Lower bounds from spin-reflection positivity for a 16-site piece of the square lattice in the attractive Hubbard model

The sites, with one orbital each, lie on a square grid:

     1   2   3   4
 5   6       7   8
 9  10  11  12
13  14  15
    16

The 20 nearest-neighbour bonds are 1–2–3–4, 5–6, 7–8, 9–10–11–12, 13–14–15, 1–6, 3–7, 4–8, 5–9, 6–10, 7–12, 9–13, 10–14, 11–15 and 14–16. The Hamiltonian is H = −t Σ hᵢⱼ + U Σ nᵢ↑nᵢ↓, where hᵢⱼ = Σσ (c†ᵢσ cⱼσ + h.c.) hops along a bond. Here t = 1 and U = −3, so energies are in units of t.

E(N) is the lowest energy of this finite lattice model with N electrons. We certify E(4) and its even neighbours.

Bounds are rounded outwards (lower ones down, upper ones up), unless marked ≈. Differences and percentages come from the printed numbers, and errors marked < are rounded up.

Every multiplet of 4 electrons has a state with two of each spin. Its amplitudes form a 120×120 matrix W, indexed by the up and down occupations a and b. H acts as L(W) = TW + WT + D∘W, where T is the one-body operator for two spinless fermions, ∘ multiplies entries and D(a, b) = −3a·b. So D is minus a Gram matrix.

Replacing a Hermitian W by |W| can't raise that term and changes no other, so some lowest state has W₀ ⪰ 0 (Lieb). If W ≻ 0 and L(W) ⪰ eW, then E(4) tr(W₀W) = tr(W₀L(W)) ≥ e tr(W₀W). This matrix form of Barta's bound needs only 120×120 factorizations for 14,400 amplitudes. The one-electron levels are ±2.824, ±2.284, ±1.781, ±1.314, ±1.192, ±0.575, ±0.399 and 0 (twice). W = 1 has L(W) = 2T − 6, so the lowest two give e ≈ 2×(−5.108) − 6 = −16.216. The best determinant found gives −11.34144 and a converged Lanczos vector −11.96248. Errors below are measured from the latter, as shares of the correlation energy between the two, 0.62104.

The matrix exp(−βT) is a number-projected BCS state, and multiplying its entries by exp(−gD), a Gutzwiller factor, keeps it positive. With tr W² = 1 and δ = 10⁻⁷ added to the diagonal, the largest e and the Rayleigh quotient bracket E(4) (a dash is below −100):

β | g = 0 | g = 0.05 | g = 0.1 | g = 0.2 | g = 0.3
0.3 | [−13.4, −9.9] | [−13.7, −9.6] | [−13.9, −9.2] | [−14.3, −8.6] | [−14.7, −8.0]
0.5 | [−20.4, −10.8] | [−12.80, −10.7] | [−13.1, −10.4] | [−13.5, −9.8] | [−13.9, −9.0]
0.7 | [−60, −11.21] | [−17.5, −11.22] | [−12.55, −11.11] | [−12.95, −10.6] | [−13.4, −9.8]
1.5 | [–, −11.33] | [−34, −11.56] | [−17.8, −11.70] | [−12.55, −11.66] | [−12.60, −11.18]
3 | [–, −11.27] | [−43, −11.50] | [−25, −11.69] | [−17.0, −11.80] | [−14.6, −11.51]
10 | [–, −11.23] | [−56, −11.47] | [−37, −11.65] | [−26, −11.79] | [−21.9, −11.54]

The best lower bound here, at β = 1.5 and g = 0.2, errs by 95%, and the best upper bound, at β = 3 and g = 0.2, by 26%. The latter state's own lower bound is worse than that of W = 1. Lanczos vectors grown from W = 1 needn't be positive, so δ is tuned for their lower bounds.

steps | least eigenvalue of W | δ | E(4) ≥ | error | E(4) ≤ | error
4 | −0.03 | 0.1 | −13.12 | 186% | −11.032 | 150%
8 | −0.02 | 0.1 | −13.26 | 209% | −11.831 | 21%
12 | −0.009 | 0.1 | −13.94 | 318% | −11.948 | 2.3%
16 | −10⁻⁴ | 0.003 | −12.66 | 112% | −11.96216 | 0.052%
24 | 3×10⁻⁵ | 10⁻⁴ | −12.028 | 11% | −11.96248 | <0.002%

After 74 Lanczos steps, W's eigenvalues begin 0.911, 0.216, 0.167, 0.163 and 0.126. With δ = 10⁻⁹ it proves −11.96249 ≤ E(4) ≤ −11.96248, in 0.05 s. Other sectors go the same way.

N | size of W | free electrons | E(N) ≥ | E(N) ≤ | E(N) − E(N − 2)
2 | 16 | −5.648 | −6.3682 | −6.3681 | –
4 | 120 | −10.216 | −11.9625 | −11.9624 | [−5.5944, −5.5942]
6 | 560 | −13.778 | −16.8930 | −16.8929 | [−4.9306, −4.9304]

So at N = 4 the next pair costs 0.6636 to 0.6640 more than the last, against 1.006 for free electrons.